Relaxation rate of a birth–death process with self-repressed production

A count n = 0, 1, 2, … rises by one at rate b(n) = n + 6/(n + 2) (division + self-repressed production) and falls by one at rate d(n) = 4n (decay). Bound the generator's gap Δ, with no cut-off on n.

Bounds are rounded outwards (lower ones down, upper ones up), and the constant B in Hardy's inequality is rounded up. Percentages come from the printed bounds.

For any observable f, the differences f(n+1) − f(n) decay under a tridiagonal matrix whose row n is −d(n), a(n) = b(n) + d(n+1), −b(n+1). Constants drop out, so its lowest level is Δ. A positive trial vector with successive ratios v(n) gives Chen's Barta-type bound Δ ≥ inf κ(n), κ = a(n) − d(n)/v(n−1) − b(n+1)v(n).
With v = 1, κ = (3n² + 15n + 24)/[(n + 2)(n + 3)], and runs 4, 3.5, 3.3, 3.2, 22/7, 87/28, …. Its infimum is the limit n → ∞, so Δ ≥ 3.
With v = 7/6, κ = (17n³ + 204n² + 655n + 882)/[42(n + 2)(n + 3)], and runs 3.5, 293/84, 131/35, 4.08, 187/42, 271/56, …. Its least value is at n = 1, so Δ ≥ 293/84.

From π(n+1)/π(n) = b(n)/d(n+1), the equilibrium π runs 0.467, 0.350, 0.131, 0.038, 0.010, 0.0025, …, with median 1. Hardy's inequality gives Δ ≥ 1/(4B), where B is the largest product of a tail's probability and the resistance Σ1/(πb) between it and the median. From the unrounded π, the largest on each side are 1/b(0) = 1/3 for n = 0 and 0.183 × 0.952 for n ≥ 2. So Δ ≥ 1/(4 × 0.334) ≥ 0.748.

To force κ ≥ x, take p(n) = b(n+1)v(n) from the pivots p(n) = a(n) − x − b(n)d(n)/p(n−1):
n | b | d | a | p at x = 3.64, rounded down | at 3.65, up
0 | 3 | 0 | 7 | 3.36 | 3.35
1 | 3 | 4 | 11 | 3.788 | 3.768
2 | 3.5 | 8 | 15.5 | 4.468 | 4.42
3 | 4.2 | 12 | 20.2 | 5.279 | 5.148
4 | 5 | 16 | 25 | 6.205 | 5.81
5 | 41/7 | 20 | 209/7 | 7.338 | 6.045
6 | 6.75 | 24 | 34.75 | 9.033 | 4.301
7 | 23/3 | 28 | 119/3 | 12.26 | −13.89
8 | 8.6 | 32 | 44.6 | – | –
As p(7) ≥ (4/3)b(8), continue with v = 4/3. Then κ(8 + j) − 3.64 ≥ (50j³ + 1377j² + 12217j + 34920)/[75(j + 10)(j + 11)] ≥ 0, so Δ ≥ 3.64. The pivot −13.89 shows that a finite block has a level at or below 3.65, so Δ ≤ 3.65.

The same two tests, with x optimized:
pivots kept | tail v | Δ ≥ | Δ ≤ | width over the best upper bound | seconds
2 | 11/10 | 3.607 | 5.01 | 39% | 0.08
3 | 11/10 | 3.609 | 4.22 | 17% | 0.08
5 | 21/20 | 3.6416 | 3.735 | 2.6% | 0.1
7 | 21/20 | 3.64277 | 3.655 | 0.34% | 0.09
9 | 21/20 | 3.64308 | 3.6444 | 0.036% | 0.09
10 | 21/20 | 3.64312 | 3.64353 | 0.011% | 0.08
12 | 51/50 | 3.64313 | 3.64318 | 0.0014% | 0.08

So 3.64313 ≤ Δ ≤ 3.64318, a width of 0.0014% of the upper bound. Hardy reaches 21% of that bound, and v = 7/6 reaches 96%. The test function n has ⟨b⟩/Var n ≈ 3.14/0.859, about 1.00 times that bound (uncertified).